XY network of six spins with a mode that stretches one bond and shortens another

With Pauli matrices X, Y, Z, and no cut-off on the quanta, whose energy is the unit,
H = h + a†a + gV(a + a†), g = 0.3,
h = X₁ + X₂ + X₃ + X₄ + X₅ + X₆ + X₁X₂ + Y₁Y₂ + X₂X₃ + Y₂Y₃ + X₂X₄ + Y₂Y₄ + X₂X₅ + Y₂Y₅ + X₃X₄ + Y₃Y₄ + X₃X₅ + Y₃Y₅ + X₃X₆ + Y₃Y₆ + X₄X₅ + Y₄Y₅ + X₄X₆ + Y₄Y₆,
V = −X₁X₂ − Y₁Y₂ + X₃X₅ + Y₃Y₅.
Enclose the lowest energy E.

Bounds are rounded outwards (lower ones down, upper ones up). Gaps come from the printed numbers.

h has the lowest level −7.612. With |A|² = A†A, dropping |a + gV|² leaves h − 0.09V² ≥ −8.082, where
V² = 4 − 2(Z₁Z₂ + Z₃Z₅) − 2(X₁X₂X₃X₅ + X₁X₂Y₃Y₅ + Y₁Y₂X₃X₅ + Y₁Y₂Y₃Y₅).
The bound ignores the commutators
C = [h, V] = −2i(Y₁Z₂ + Z₁Y₂ − Y₃Z₅ − Z₃Y₅) + 2i(X₁Z₂Y₃ − Y₁Z₂X₃ + X₁Z₂Y₄ − Y₁Z₂X₄ + X₁Z₂Y₅ − Y₁Z₂X₅ + X₂Y₃Z₅ + X₂Z₃Y₅ − Y₂X₃Z₅ − Y₂Z₃X₅ − X₃Y₄Z₅ + Y₃X₄Z₅ + Z₃X₄Y₅ − Z₃Y₄X₅ − Z₃X₅Y₆ + Z₃Y₅X₆),
D = [V, C] = −4(X₁ + X₂ + X₃ + X₅) − 8(X₂X₃ + Y₂Y₃ + X₂X₅ + Y₂Y₅) − 4(X₂X₄ + Y₂Y₄ + X₃X₄ + Y₃Y₄ + X₃X₆ + Y₃Y₆ + X₄X₅ + Y₄Y₅) − 8(X₁Z₂X₃Z₅ + X₁Z₂Z₃X₅ + Y₁Z₂Y₃Z₅ + Y₁Z₂Z₃Y₅),
C†C = 80 + 16X₂ + 8(X₃ + X₅ + X₆) + 24X₄ + 8(X₁X₂ − Z₁Z₃ − Z₁Z₄ − Z₁Z₅ − Z₂Z₃ − Z₂Z₅ + X₂X₆ + Y₂Y₆ + X₃X₄ + Y₃Y₄ − Z₃Z₄ + X₄X₅ + Y₄Y₅ − Z₄Z₅ + X₄X₆ + Y₄Y₆ − Z₅Z₆) + 16(X₂X₄ + Y₂Y₄) + 32X₃X₅ + 24Y₃Y₅ + 8(X₁X₂X₃ + X₁Z₂Z₃ + Y₁X₂Y₃ + X₁X₂X₄ + Y₁X₂Y₄ + X₁X₂X₅ + X₁Z₂Z₅ + Y₁X₂Y₅ + Z₁X₃Z₅ + Z₁Z₃X₅ + Y₂X₃Y₅ + Y₂Y₃X₅ + X₃Y₄Y₅ + Y₃Y₄X₅ + X₃X₅X₆ + X₃Y₅Y₆) + 16(X₂X₃X₅ + X₃X₄X₅) + 8(X₁Z₂Z₃X₄ + Y₁Z₂Z₃Y₄ − X₁Y₂X₃Y₅ − X₁Y₂Y₃X₅ − X₁Z₂X₃Z₅ − X₁Z₂Z₃X₅ − Y₁X₂X₃Y₅ − Y₁X₂Y₃X₅ − Z₁Y₂Y₃Z₅ − Z₁Y₂Z₃Y₅ + X₁Z₂Z₃X₆ + Y₁Z₂Z₃Y₆ + X₁Z₂X₄Z₅ + Y₁Z₂Y₄Z₅ + X₂X₃Y₄Y₅ + X₂Y₃Y₄X₅ + Y₂X₃X₄Y₅ + Y₂Y₃X₄X₅ + X₂X₃X₅X₆ + X₂X₃Y₅Y₆ + Y₂Y₃X₅X₆ + Y₂Y₃Y₅Y₆ + X₃X₄X₅X₆ + X₃X₄Y₅Y₆ + Y₃Y₄X₅X₆ + Y₃Y₄Y₅Y₆) − 16(X₁X₂X₃X₅ − X₁X₂Z₃Z₅ + Y₁Y₂Y₃Y₅ − Y₁Y₂Z₃Z₅ + Y₁Z₂Y₃Z₅ + Y₁Z₂Z₃Y₅ − X₂X₃X₄X₅ − Y₂Y₃Y₄Y₅) + 8(X₁Z₂Y₃Y₄Z₅ + X₁Z₂Z₃Y₄Y₅ + Y₁Z₂X₃Y₄Z₅ + Y₁Z₂Z₃Y₄X₅ + Z₁Y₂X₃Y₄Z₅ − Z₁Y₂Y₃X₄Z₅ − Z₁Y₂Z₃X₄Y₅ + Z₁Y₂Z₃Y₄X₅ + Y₁Z₂Z₃X₅Y₆ − Y₁Z₂Z₃Y₅X₆ + Z₁Y₂Z₃X₅Y₆ − Z₁Y₂Z₃Y₅X₆) − 16(Y₁Z₂Y₃X₄Z₅ + Y₁Z₂Z₃X₄Y₅) − 8(X₁Z₂Z₃Y₄X₅Y₆ − X₁Z₂Z₃Y₄Y₅X₆ − Y₁Z₂Z₃X₄X₅Y₆ + Y₁Z₂Z₃X₄Y₅X₆).

Eigenstates have ⟨[H, Va]⟩ = ⟨(C − V)a − gV²⟩ = 0. Adding cg times this and its adjoint turns the square into |a + g(1 − c)V − gcC|², and leaves h − g²[(1 + c²)V² − c(1 − c)D + c²C†C]. Its lowest level, a lower bound on E for any c, is at least −8.016 at c = 0.03, −7.984 at 0.05, −7.941 at 0.1, −7.956 at 0.15 and −8.039 at 0.2 (near the best of eleven values tried, 30 ms in all). For c = 0.1 the operator is
h − 0.0909V² + 0.0081D − 0.0009C†C.

The adiabatic bound works with the coordinate q = (a + a†)/2 instead. The zero-point energy of an oscillator of frequency κ gives a†a ≥ (1 − κ²)q² − (1 − κ)/2, and what is left can be minimized at each q. The lowest level of h + 0.6qV is concave in q, so it lies above its chords, and its slope is at most 2.4 in size. At q = −1.4, −1.2, …, 1.4 it is at least −9.108, −8.812, −8.53, −8.268, −8.031, −7.832, −7.687, −7.612, −7.617, −7.698, −7.841, −8.031, −8.257, −8.511, −8.787. With κ = 0.45 the worst piece is −7.32 + 1.185q + 0.7975q² − 0.275, at q ≈ −0.743, so E ≥ −8.036. A finer and wider grid gives −8.033 at κ = 0.45, and a coherent state at q = −0.5 gives E ≤ −7.675.

Ritz gives −7.762 with 1 quantum, −7.798 with 2 and −7.80950 with 4. From below, E ≥ x if every 64×64 pivot Fₙ = h + n − x − (n + 1)g²VFₙ₊₁⁻¹V is positive, where a completed square shows Fₙ ≥ n/2 for large n. With that and Ritz at 18 quanta, E is in [−7.8098511, −7.8098510] (0.1 s). Relative to the shift from h's level (≈ 0.198) the gaps are 137% (square), 66% (commutator) and 113% (adiabatic).

uncertified means | h | V² | D | C†C
lowest level at c = 0 | −7.54 | 6.00 | 28.56 | 91.11
at c = 0.1 | −7.55 | 5.90 | 27.39 | 87.03
Ritz state, with ⟨a†a⟩ ≈ 0.18 | −7.46 | 5.70 | 26.75 | 92.41

As g varies, with the lower bounds on the left:
g | square | commutator (c) | adiabatic (κ) | E | coherent state
0.075 | −7.638 | −7.629 (0.1) | −7.651 (0.95) | [−7.622, −7.621] | −7.612
0.15 | −7.717 | −7.684 (0.1) | −7.725 (0.82) | [−7.652, −7.651] | −7.614
0.225 | −7.860 | −7.783 (0.1) | −7.845 (0.65) | [−7.709, −7.708] | −7.621
0.3 | −8.082 | −7.941 (0.1) | −8.033 (0.45) | [−7.810, −7.809] | −7.675
0.45 | −8.879 | −8.569 (0.1) | −8.759 (0.15) | [−8.369, −8.368] | −8.297
0.6 | −10.397 | −10.027 (0.05) | −10.260 (0.05) | [−9.830, −9.829] | −9.773